Choosing N-representability conditions beyond P, Q and G: 7 electrons in 6 orbitals of the radical [C]#CO with its C2–O bond stretched to 2.35 Å

The radical C₂HO (SMILES [C]#CO, with its heavy atoms numbered from the left), with its C2–O bond stretched from 1.30 to 2.35 Å. Bond lengths in Å: C1–C2 1.23. We keep 7 electrons in 6 localized ROHF/def2-SVP orbitals of the doublet, and freeze the other 14. Filled in the mean field: 1 = sp(C1), 2 = σ(C2–O), 3 = π(C1–C2). Half filled: 4 = π′(C1–C2). Empty: 5 = σ*(C2–O), 6 = π*(C1–C2).

H = Σ h_pq E_pq + ½ Σ (pq|rs)(E_pq E_rs − δ_qr E_ps), where E_pq = a_p†a_q + b_p†b_q, and a and b annihilate up and down electrons. Our bounds are for this finite model, defined by these rounded integrals, with h_pq = h_qp, (pq|rs) = (qp|rs) = (rs|pq) and all others zero. Repulsion integrals under 6 were replaced by their mean field. All energies are in millihartree.
h11 = −2615, h22 = −2359, h33 = −2764, h44 = −2764, h55 = −2181, h66 = −2474, h12 = 106, h14 = 12, h15 = −61, h23 = −3, h24 = −13, h25 = −434, h36 = −4, h45 = 33, h56 = 3
(11|11) = 608, (11|22) = 207, (11|33) = 386, (11|44) = 371, (11|55) = 215, (11|66) = 456, (22|22) = 487, (22|33) = 320, (22|44) = 331, (22|55) = 500, (22|66) = 313, (33|33) = 493, (33|44) = 455, (33|55) = 321, (33|66) = 485, (44|44) = 504, (44|55) = 333, (44|66) = 450, (55|55) = 546, (55|66) = 316, (66|66) = 517
(12|12) = 6, (13|13) = 27, (14|14) = 25, (15|15) = 18, (16|16) = 62, (23|23) = 16, (24|24) = 20, (25|25) = 203, (26|26) = 21, (34|34) = 21, (35|35) = 12, (36|36) = 135, (45|45) = 15, (46|46) = 15, (56|56) = 16
(11|12) = −15, (11|14) = 24, (11|15) = 65, (11|24) = −6, (11|25) = 51, (11|36) = 122, (22|12) = 6, (22|14) = −14, (22|15) = −41, (22|36) = −84, (22|45) = 7, (33|12) = −22, (33|15) = 16, (33|24) = 6, (33|25) = 115, (33|36) = −20, (33|45) = −13, (44|12) = −23, (44|14) = −9, (44|15) = 13, (44|24) = 13, (44|25) = 121, (44|36) = −31, (44|45) = −13, (55|12) = 12, (55|14) = −13, (55|15) = −46, (55|25) = −38, (55|36) = −82, (55|45) = 6, (66|12) = −23, (66|15) = 28, (66|24) = 6, (66|25) = 114, (66|36) = 20, (66|45) = −8
(12|25) = −32, (13|16) = 37, (13|56) = 6, (14|15) = 7, (14|24) = −7, (14|36) = 15, (15|25) = 19, (15|36) = 29, (16|26) = −13, (16|35) = 6, (23|26) = −16, (23|35) = 13, (23|56) = −14, (24|25) = 16, (24|36) = −12, (24|45) = 13, (25|36) = −45, (25|45) = −12, (26|35) = −13, (26|56) = 16, (35|56) = −12

How cheaply can we bound the energy E of the lowest doublet to within 0.7? The variational 2-RDM (two-electron reduced density matrix) lower bound, or bootstrap, is a semidefinite program. Its unknowns are the one- and two-body moments (expectation values), and it minimizes ⟨H⟩ under conditions that the true state meets. The moments that it finds, the minimizer, need not be those of any state. They can be taken real, and averaged over spin rotations. For an open shell, averaging over rotations makes the program smaller but the bound weaker. We start with the sum rules ⟨N⟩ = 7, ⟨E_pq N⟩ = 7⟨E_pq⟩ and ⟨S²⟩ = ¾, and with ⟨O†O⟩ ≥ 0 for every O that removes two electrons (the P condition), adds two (Q) or moves one (G). At each step we try further conditions, going on to larger ones, up to a limit, if none gains much. We shortlist them by their results, and from that list keep the cheapest that meets the target, or else the cheapest that gains at least half as much as the best.

For orbital 1, say, α1 = a1†a1, β1 = b1†b1, α1′ = 1 − α1, n1 = E11, m1 = 2 − n1, q1 = n1 − 1, S1 is its spin, and z1, s1 and d1 project on zero, single and double occupation. A configuration lists the number of electrons in each orbital. The upper bound comes from a trial state, here the lowest doublet eigenvector, at −10973.03. Its main configurations, with their weights rounded down, are 222100 78.4%, 202120 12.0%, 212110 3.4%, 220102 1.9%, 112120 0.78%, 211111 0.77%. Numbers are computed in floating point unless they are called proved. Proved bounds are rounded outwards. Unproved energies and gains can be off by 1 in their last digit, as we round them so that they add up. Working uses the printed numbers, an expectation value given without working uses the unrounded moments, and a 0 may be a small number rounded.

Step 1. P, Q and G give −10992.20, which leaves a gap of 19.17. We show a few of the moments, rounded, in units of 10⁻³. We mostly pick ones that differ a lot from the trial state's, or that a test below depends on.
moment | meaning | trial state | minimizer
d6 | π*(C1–C2) doubly occupied | 29 | 46
q4 | excess electrons in π′(C1–C2) | 6 | 129
s4 | π′(C1–C2) singly occupied | 992 | 867
m3n6 | holes in π(C1–C2) times electrons in π*(C1–C2) | 115 | 177
n5n6 | electrons in σ*(C2–O) times electrons in π*(C1–C2) | 35 | 100
S3·S6 | spin correlation of π(C1–C2) and π*(C1–C2) | −5 | −17
E63 | an electron from π(C1–C2) to π*(C1–C2) | 26 | 42
Against the trial state, the minimizer changes the terms of H that move no electrons by +27.4. Among the others, it saves most on moving an electron from π(C1–C2) to π*(C1–C2) (−11.4), then two electrons from sp(C1) and π(C1–C2) to σ*(C2–O) and π*(C1–C2) (−6.0), then two electrons from σ(C2–O) and π(C1–C2) to σ*(C2–O) and π*(C1–C2) (−5.4).

Erdahl's T1 condition is ⟨O†O + OO†⟩ ≥ 0 for any sum O of products of three annihilators. The three-body terms cancel. T2 is like T1, but for products of a creator followed by two annihilators. The negative eigenvalues of the whole T1 matrix, over spin orbitals, add up to −572 in those units, with most weight on products of the orbitals 236 (17%), 245 (15%), 136 (14%) and 256 (10%). Those of T2 add up to −2435, led by 2†25 (5%), 6†36 (5%), 2†24 (4%) and 1†25 (4%).

To find the numbered tests, we scan thousands of simple inequalities at the minimizer, and pick a few that it breaks, favouring short ones with a large estimated gain. For contrast, we sometimes add one that it meets.

(1) W = 2 S3·S6 + S5·S6 vanishes unless π*(C1–C2) has an unpaired electron. If only orbital 3 has one too, W ≥ −3/2, and if only 5 has, W ≥ −¾. If both have, W is ¾ in the quartet and −¾ ± ½√3 in the doublets. So, rounding down, W ≥ −(13/8) s6.
⟨(13/8) s6 + 2 S3·S6 + S5·S6⟩ = (13/8)(10) + 2(−17) + (−9) = −26.75, which is impossible. The trial state gives 9.3. Mixing in 26.75/36.05 ≈ 74% of the trial state would repair it, so alone it can close at most that much of the gap.

(2) This tests the amplitude for moving an electron from σ(C2–O) to σ*(C2–O) with the T2 operators u = E53a6, v = E23a6 and w = E13a6, writing (u,v) for ⟨u†v + vu†⟩.
(u,u) = ⟨n6 + ½ m3n5 − ½ m3n6 − ½ n5n6 − 2 S3·S5⟩ = 101 + ½(76) − ½(177) − ½(100) − 2(4) = −7.5, which is already impossible
(v,v) = ⟨m3 − ½ m2m3 + ½ m2n6 − ½ m3n6 − 2 S2·S3⟩ = 155 − ½(73) + ½(97) − ½(177) − 2(−3) = 84.5
(w,w) = ⟨m3 − ½ m1m3 + ½ m1n6 − ½ m3n6 − 2 S1·S3⟩ = 155 − ½(78) + ½(100) − ½(177) − 2(−6) = 89.5
(u,v) = ⟨−½ E52n6 + E53E32⟩ = −½(−13) + (−32) = −25.5
(u,w) = ⟨−½ E51n6 + E53E31⟩ = −½(7) + (−6) = −9.5
(v,w) = ⟨−½ E21n6 + E23E31⟩ = −½(13) + (−62) = −68.5
For O = 6u + 3v + 2w, (O,O) = 36(−7.5) + 9(84.5) + 4(89.5) + 36(−25.5) + 24(−9.5) + 12(−68.5) = −1119.5, which is impossible. The trial state gives 638.

(3) Let T = S2 + S3 + S6, the spin of σ(C2–O), π(C1–C2) and π*(C1–C2), and X = s3 − s2 − s6. If just 3 is singly occupied, X = 1 and a spin is left over, so T² ≥ ¾. Otherwise X ≤ 0. So T² ≥ ¾X.
⟨T² − ¾X⟩ = ⟨(3/2) s2 + (3/2) s6 + 2 S2·S3 + 2 S2·S6 + 2 S3·S6⟩ = (3/2)(29) + (3/2)(10) + 2(−3) + 2(0) + 2(−17) = 18.5, so it holds. The trial state gives 82.

T2′ extends T2 by letting each of its two squares add its own single annihilators, on any of the same orbitals, to O. Three sets in braces give the orbitals for each of O's three factors. Doublet or quartet limits O to that spin. We can ask that a few orbitals have a positive reduced density matrix, with only the electron numbers and spins that the other orbitals can complete. Its higher moments are new unknowns, shared with any other condition on those orbitals.
A condition's cost is its number of Lagrange multipliers: one for an equation or inequality, and r(r + 1)/2 for each spin block with r rows, which makes 2034 for P, Q and G. Its least eigenvalue is that of its matrix at the current minimizer, in the moments' units, with a row for each distinct product of operators. Its gain is the rise in the bound when we add it and solve again. A density matrix has a row for each allowed state. Higher moments are chosen to make the least eigenvalue as large as possible, even where kept conditions share them.
To search for good orbitals for a type of condition, we estimate the gains of many choices, solve with up to three of the most promising, and list the best. Other candidates may just take the orbitals of a numbered test. In all we solve with 13 conditions, and list 8.
condition | cost | least eigenvalue | gain
(1) alone | 1 | – | 1.48
T2 on {1,2,5}†{3}{6} | 27 | −13 | 0.56
doublet T2 on {2,5}†{4}{2,5} | 36 | −35 | 1.13
T1 on {6}{1,3}{1,2,3} | 42 | −22 | 3.99
quartet T2 on {5,6}†{2,5,6}{3,5,6} | 78 | −13 | 2.78
density matrix of {3,5,6} | 104 | −0.55 | 1.76
density matrix of {1,3,6} | 104 | −1.1 | 2.82
T2′ on {5,6}†{6}{2,3} | 146 | −13 | 2.31
We keep T1 on {6}{1,3}{1,2,3}, and the gap falls to 15.18.

Step 2. The unit is now 10⁻⁴.
moment | meaning | trial state | minimizer
q4 | excess electrons in π′(C1–C2) | 58 | 881
s4 | π′(C1–C2) singly occupied | 9923 | 9080
z2 | σ(C2–O) empty | 1257 | 1420
m3q4 | holes in π(C1–C2) times excess electrons in π′(C1–C2) | 24 | 916
E63 | an electron from π(C1–C2) to π*(C1–C2) | 257 | 367

The negative eigenvalues of T1 add up to −3807, led by 245 (17%), 235 (10%), 256 (10%) and 125 (9%). Those of T2 add up to −18971, led by 2†25 (7%), 2†24 (6%), 4†25 (5%) and 5†25 (5%).

(4) This tests the amplitude for moving an electron from σ(C2–O) to σ*(C2–O) with the T2 operators u = b2†a2b4, v = b2†a4b5 and w = a5†a2a4.
(u,u) = ⟨α2β2′β4 + α2′β2β4′⟩ = ⟨½ m2 − z2 − ⅔ S2·S4⟩ = 89
(v,v) = ⟨β2′α4β5 + β2α4′β5′⟩ = ⟨½ − ¼ m2 − ½ q4 − ¼ n5 + ¼ m2q4 + ¼ m2n5 + ¼ q4n5 + ⅓ S2·S4 − ⅓ S2·S5 − ⅓ S4·S5⟩ = 4627
(w,w) = ⟨α2α4α5′ + α2′α4′α5⟩ = ⟨½ − ¼ m2 + ½ q4 − ¼ n5 − ¼ m2q4 + ¼ m2n5 − ¼ q4n5 + ⅓ S2·S4 − ⅓ S2·S5 − ⅓ S4·S5⟩ = 5280
(u,v) = ⟨a4†b5†b4a2⟩ = ⟨⅙ E52 + ⅙ E52q4 + ⅓ E42E54⟩ = −1080
(u,w) = ⟨a5†b4†b2a4⟩ = ⟨⅙ E52 + ⅙ E52q4 + ⅓ E42E54⟩ = −1080
(v,w) = ⟨−a5†b5†b2a2⟩ = ⟨−½ E52²⟩ = 3320
For O = 8u + v + w, (O,O) = 64(89) + 4627 + 5280 + 16(−1080) + 16(−1080) + 2(3320) = −12317, which is impossible. The trial state gives 8060.

(5) An odd number of electrons in π(C1–C2), π′(C1–C2) and π*(C1–C2) leaves a net spin. With Y = m3 − q4 − n6 and T = S3 − S4 + S6, Y + 2Tz is odd, so its square is at least 1, and averaging over rotations gives 3Y² + 4T² ≥ 3.
⟨Y²⟩ = ⟨1 + m3 + n6 + 2 z3 − s4 + 2 d6 − 2 m3q4 − 2 m3n6 + 2 q4n6⟩ = 10000 + 1204 + 979 + 2(382) − 9080 + 2(405) − 2(916) − 2(1583) + 2(535) = 749
⟨T²⟩ = ⟨¾ s3 + ¾ s4 + ¾ s6 − 2 S3·S4 + 2 S3·S6 − 2 S4·S6⟩ = ¾(441) + ¾(9080) + ¾(169) − 2(66) + 2(−149) − 2(86) = 6665.5
⟨3Y² + 4T² − 3⟩ = 3(749) + 4(6665.5) − 30000 = −1091, which is impossible. The trial state gives 948. So alone it can close at most 1091/2039 ≈ 54% of the gap.

Braces limit O to some orbitals.
We solve with 31 conditions, and list 12. From a long list like this one we also drop some at random, but never the best of all.
condition | cost | least eigenvalue | gain
(5) alone | 1 | – | 0.16
doublet T2 on {1,4}†{2,5}{2,5} | 36 | −346 | 1.41
(5) for every choice of orbitals | 60 | – | 0.20
density matrix of {2,4,5} | 104 | −38 | 2.50
T2′ on {2,5}†{4}{2,5} | 115 | −473 | 1.48
T1 on {4}{5,6}{1,2,3,5} | 148 | −289 | 1.67
T1 on {1,2,4,5} | 220 | −358 | 2.06
T2 on {1,2,4,5}†{4}{2,4,5} | 246 | −507 | 1.85
T2′ on {1,2,5}†{4}{2,4,5} | 297 | −529 | 1.93
density matrices of {1,2,4}, {2,4,5}, {3,4,6} and {3,5,6} | 416 | −38 | 3.86
T2 on {2,4,5}†{2,4}{1,2,4,5} | 786 | −527 | 2.11
T1 on {2,3,4,5,6} | 875 | −302 | 3.59
We keep the density matrix of {2,4,5}, and the gap falls to 12.68.

Step 3. The unit is now 10⁻³.
moment | meaning | trial state | minimizer
d6 | π*(C1–C2) doubly occupied | 29 | 42
q4 | excess electrons in π′(C1–C2) | 6 | 92
s4 | π′(C1–C2) singly occupied | 992 | 905
S4·S6 | spin correlation of π′(C1–C2) and π*(C1–C2) | 1 | 12
E63 | an electron from π(C1–C2) to π*(C1–C2) | 26 | 36

The negative eigenvalues of T1 add up to −351, led by 346 (10%), 235 (10%), 125 (10%) and 245 (9%). Those of T2 add up to −1624, led by 6†36 (5%), 4†25 (4%), 3†16 (4%) and 5†25 (4%).

(6) The spin of π′(C1–C2) can couple to π*(C1–C2) only while that holds one electron, and S4·S6 is −¾ in a singlet and ¼ in a triplet. So S4·S6 ≤ ¼ s6.
⟨¼ s6 − S4·S6⟩ = ¼(17) − 12 = −7.75, which is impossible. The trial state gives 3.4. So alone it can close at most 7.75/11.15 ≈ 70% of the gap.

The stability condition is ⟨[O†, [H, O]]⟩ ≥ 0 for every combination O of the E_pq, which keeps N and S and so can't lower the energy.
We solve with 17 conditions, and list 9.
condition | cost | least eigenvalue | gain
(6) alone | 1 | – | 0.18
density matrix of {4,6} | 15 | −3.8 | 0.18
density matrix of {3,4,6} | 104 | −1.3 | 1.03
density matrices of {1,2,4}, {2,4,5}, {3,4,6} and {3,5,6} | 416 | −1.3 | 1.36
doublet T2 on {3,6}†{3,6}{1,2,4,5} | 528 | −20 | 1.67
T1 on {1,2,5}{2,3,5}{1,2,3,6} | 650 | −16 | 2.96
stability condition | 666 | – | 0.00
quartet T2 on {2,3,5,6}†{1,3,5,6}{2,3,5,6} | 820 | −14 | 2.13
T2′ on {2,5,6}†{3,6}{2,5,6} | 981 | −11 | 1.55
We keep doublet T2 on {3,6}†{3,6}{1,2,4,5}, and the gap falls to 11.01.

Step 4. The unit is now 10⁻⁴.
moment | meaning | trial state | minimizer
d6 | π*(C1–C2) doubly occupied | 286 | 361
q4 | excess electrons in π′(C1–C2) | 58 | 1209
s4 | π′(C1–C2) singly occupied | 9923 | 8760
m3q4 | holes in π(C1–C2) times excess electrons in π′(C1–C2) | 24 | 1145
E63 | an electron from π(C1–C2) to π*(C1–C2) | 257 | 326
Against the trial state, the minimizer changes the terms of H that move no electrons by +15.7. Among the others, it saves most on moving an electron from π(C1–C2) to π*(C1–C2) (−8.5), then two electrons from σ(C2–O) and π(C1–C2) to σ*(C2–O) and π*(C1–C2) (−5.9), then two electrons from sp(C1) and π(C1–C2) to σ*(C2–O) and π*(C1–C2) (−4.1).

The negative eigenvalues of T1 add up to −2771, led by 235 (13%), 245 (12%), 346 (10%) and 125 (9%). Those of T2 add up to −11911, led by 5†25 (5%), 6†36 (5%), 2†25 (5%) and 3†16 (4%).

(7) This tests the amplitude for moving two electrons from π(C1–C2) and σ*(C2–O) to σ(C2–O) and π*(C1–C2) with the T2 operators u = b6†a3a6, v = b2†a2a6, w = b5†a2a6 and x = b5†a5a6.
(u,u) = ⟨α3α6β6′ + α3′α6′β6⟩ = ⟨½ n6 − d6 + ⅔ S3·S6⟩ = 56
(v,v) = ⟨α2β2′α6 + α2′β2α6′⟩ = ⟨½ m2 − z2 + ⅔ S2·S6⟩ = 225
(w,w) = ⟨α2β5′α6 + α2′β5α6′⟩ = ⟨½ n6 + ¼ m2n5 − ¼ m2n6 − ¼ n5n6 + ⅓ S2·S5 + ⅓ S2·S6 + ⅓ S5·S6⟩ = 1460
(x,x) = ⟨α5β5′α6 + α5′β5α6′⟩ = ⟨½ n5 − d5 + ⅔ S5·S6⟩ = 123
(u,v) = ⟨−a2†b6†b2a3⟩ = ⟨⅙ E63m2 − ⅓ E62E23⟩ = −81
(u,w) = ⟨−a2†b6†b5a3⟩ = ⟨−⅓ E23E65 − ⅙ E63E25⟩ = −355
(u,x) = ⟨−a5†b6†b5a3⟩ = ⟨−⅙ E63n5 − ⅓ E53E65⟩ = −5
(v,w) = ⟨b5†b2α2′ − b5†b2α6⟩ = ⟨½ E52m2 − ⅓ E52n6 − ⅙ E62E56⟩ = 61
(v,x) = ⟨−a2†b5†b2a5⟩ = ⟨⅔ S2·S5⟩ = 52
(w,x) = ⟨−a5†a2β5 + a5†a2α6⟩ = ⟨−½ E52n5 + ⅙ E52n6 − ⅙ E62E56⟩ = −136
For O = 9u + 2v + 2w + x, (O,O) = 81(56) + 4(225) + 4(1460) + 123 + 36(−81) + 36(−355) + 18(−5) + 8(61) + 4(52) + 4(−136) = −4235, which is impossible. The trial state gives 2902.

(8) An odd number of electrons in sp(C1), π(C1–C2), π′(C1–C2) and π*(C1–C2) leaves a net spin. With Y = m1 + m3 − q4 − n6 and T = S1 + S3 − S4 + S6, Y + 2Tz is odd, so 3Y² + 4T² ≥ 3.
⟨Y²⟩ = ⟨1 + m1 + m3 + n6 + 2 z1 + 2 z3 − s4 + 2 d6 + 2 m1m3 − 2 m1q4 − 2 m1n6 − 2 m3q4 − 2 m3n6 + 2 q4n6⟩ = 201
⟨T²⟩ = ⟨¾ s1 + ¾ s3 + ¾ s4 + ¾ s6 + 2 S1·S3 − 2 S1·S4 + 2 S1·S6 − 2 S3·S4 + 2 S3·S6 − 2 S4·S6⟩ = 7186
⟨3Y² + 4T² − 3⟩ = 3(201) + 4(7186) − 30000 = −653, which is impossible. The trial state gives 1416. So alone it can close at most 653/2069 ≈ 32% of the gap.

We solve with 16 conditions, and list 10.
condition | cost | least eigenvalue | gain
(8) alone | 1 | – | 0.12
(7) with any coefficients | 10 | −48 | 0.24
quartet T2 on {2,3,5,6} | 300 | −71 | 0.41
stability condition | 666 | – | 0.00
quartet T2 on {2,3,5,6}†{1,3,5,6}{2,3,5,6} | 820 | −105 | 1.14
density matrix of {2,3,5,6} | 846 | −4.5 | 2.27
density matrix of {1,3,4,6} | 846 | −2.9 | 1.37
T1 on {3,6}{1,2,3}{1,2,4,5,6} | 925 | −124 | 3.06
T2′ on {2,5,6}†{5,6}{2,3,5} | 981 | −68 | 0.48
doublet T2 on {1,2,5,6}†{4,5}{2,4,6} | 990 | −140 | 0.72
We keep the density matrix of {2,3,5,6}, and the gap falls to 8.74.

Step 5.
moment | meaning | trial state | minimizer
m3 | holes in π(C1–C2) | 658 | 1254
q4 | excess electrons in π′(C1–C2) | 58 | 822
s4 | π′(C1–C2) singly occupied | 9923 | 9150
E63 | an electron from π(C1–C2) to π*(C1–C2) | 257 | 340
E62E53 | electrons from σ(C2–O) to π*(C1–C2) and from π(C1–C2) to σ*(C2–O) | 923 | 1437

The negative eigenvalues of T1 add up to −1890, led by 245 (15%), 125 (9%), 346 (9%) and 256 (9%). Those of T2 add up to −9134, led by 5†25 (4%), 2†25 (4%), 5†45 (4%) and 3†16 (4%).

We solve with 26 conditions, and list 12.
condition | cost | least eigenvalue | gain
T2′ on {1,4,5}†{2}{1,2,5} | 297 | −105 | 0.13
doublet T2 on {3,6}†{2,5}{1,2,4,5} | 300 | −77 | 0.83
quartet T2 on {1,3,5,6} | 300 | −44 | 0.17
T1 on {3,5,6}{1,2,3,6}{1,2,5,6} | 796 | −90 | 1.73
density matrix of {1,2,4,5} | 846 | −5.7 | 1.82
T1 on {1,2,3,5,6} | 875 | −90 | 1.85
T1 on {3,6}{1,2,3}{1,2,4,5,6} | 925 | −83 | 2.06
T2′ on {1,2,3,4,6}†{2,5}{1,2,5} | 1498 | −144 | 0.69
quartet T2 on {1,2,3,4,5,6}†{1,3,5,6}{2,3,5,6} | 1830 | −82 | 0.74
all of T1 | 2695 | −148 | 3.69
T2′ on {1,2,4,5} | 2928 | −202 | 0.78
T2′ on {1,2,4,5,6}†{2,5}{2,3,4,5,6} | 4908 | −188 | 1.51
We keep T1 on {1,2,3,5,6}, and the gap falls to 6.89.

Step 6.
moment | meaning | trial state | minimizer
m3 | holes in π(C1–C2) | 658 | 1242
q4 | excess electrons in π′(C1–C2) | 58 | 772
s4 | π′(C1–C2) singly occupied | 9923 | 9184
E63 | an electron from π(C1–C2) to π*(C1–C2) | 257 | 387
E62E53 | electrons from σ(C2–O) to π*(C1–C2) and from π(C1–C2) to σ*(C2–O) | 923 | 1263

The negative eigenvalues of T1 add up to −1238, led by 245 (21%), 346 (14%), 156 (10%) and 125 (7%). Those of T2 add up to −6047, led by 2†24 (6%), 4†25 (5%), 5†45 (5%) and 2†25 (5%).

We solve with 11 conditions, and list 9.
condition | cost | least eigenvalue | gain
stability condition | 666 | – | 0.00
density matrix of {1,2,4,5} | 846 | −5.4 | 1.33
density matrices of {1,2,4,5} and {2,4,5,6} | 1692 | −5.4 | 2.11
all of T1 | 2695 | −117 | 1.84
quartet T2 on {2,3,4,5,6}†{1,3,4,5,6}{2,3,4,5,6} | 2850 | −62 | 0.45
quartet T2 | 4095 | −95 | 0.63
doublet T2 on {1,2,3,4,5}†{1,4,5}{1,2,3,4} | 5050 | −202 | 0.62
doublet T2 | 23436 | −266 | 2.97
all of T2 | 27531 | −266 | 2.99
We keep the density matrices of {1,2,4,5} and {2,4,5,6}, and the gap falls to 4.78.

Step 7.
moment | meaning | trial state | minimizer
m1 | holes in sp(C1) | 295 | 656
q4 | excess electrons in π′(C1–C2) | 58 | 679
s4 | π′(C1–C2) singly occupied | 9923 | 9277
E63 | an electron from π(C1–C2) to π*(C1–C2) | 257 | 354
E51E63 | electrons from sp(C1) to σ*(C2–O) and from π(C1–C2) to π*(C1–C2) | −1183 | −1508
Against the trial state, the minimizer changes the terms of H that move no electrons by +10.1. Among the others, it saves most on moving an electron from π(C1–C2) to π*(C1–C2) (−6.2), then two electrons from sp(C1) and π(C1–C2) to σ*(C2–O) and π*(C1–C2) (−2.1).

The negative eigenvalues of T1 add up to −876, led by 245 (25%), 235 (17%), 346 (17%) and 166 (8%). Those of T2 add up to −3894, led by 5†45 (7%), 4†25 (7%), 3†25 (7%) and 3†16 (7%).

We solve with 6 conditions, and list 5.
condition | cost | least eigenvalue | gain
stability condition | 666 | – | 0.00
all of T1 | 2695 | −117 | 1.05
quartet T2 | 4095 | −73 | 0.27
doublet T2 on {1,2,3,4,5,6}†{3,6}{1,2,3,4,5,6} | 7260 | −113 | 1.04
all of T2 | 27531 | −192 | 1.84
We keep all of T1, and the gap falls to 3.73.

Step 8.
moment | meaning | trial state | minimizer
m1 | holes in sp(C1) | 295 | 629
q4 | excess electrons in π′(C1–C2) | 58 | 578
s4 | π′(C1–C2) singly occupied | 9923 | 9398
E63 | an electron from π(C1–C2) to π*(C1–C2) | 257 | 302
E62E53 | electrons from σ(C2–O) to π*(C1–C2) and from π(C1–C2) to σ*(C2–O) | 923 | 1078

The negative eigenvalues of T2 add up to −651, led by 6†36 (21%), 3†16 (6%), 6†66 (4%) and 6†16 (3%).

We solve with 4 conditions, and list 3.
condition | cost | least eigenvalue | gain
density matrix of {1,2,3,6} | 846 | −0.77 | 1.16
quartet T2 | 4095 | −15 | 0.08
all of T2′ | 30201 | −137 | 3.01
We keep all of T2′, and the gap falls to 0.72.

We stop here, as the conditions have grown too costly.

These eight additions cost 36983, and fall short of the target. Leaving out each addition in turn would lose 0.00, 0.00, 0.00, 0.00, 0.00, 0.21, 0.00 and 3.01. For comparison, P, Q and G would leave 7.07 with all of T1 at a cost of 2695, or 0.96 with all of T2′ at a cost of 30201.

For the member of the multiplet with Sz = S, which S₊ annihilates, instead of the average over rotations, P, Q and G alone would cost 5772 and leave an energy gap of 11.01.

For the conditions that we kept, the Lagrange multipliers write H as a constant plus terms with nonnegative expectation values (a sum-of-squares certificate, too long to print). Rounding them and the trial state, checking in exact arithmetic and rounding the result outwards proves −10973.75 ≤ E ≤ −10973.02.
Evaluating the certificate in the trial state shows where the remaining gap is, rounded so as to add up: 0.02 in Q, 0.19 in G, 0.01 in the density matrix of {2,3,5,6}, 0.09 in the density matrices of {1,2,4,5} and {2,4,5,6} and 0.41 in all of T2′. The other conditions have under 0.01 each.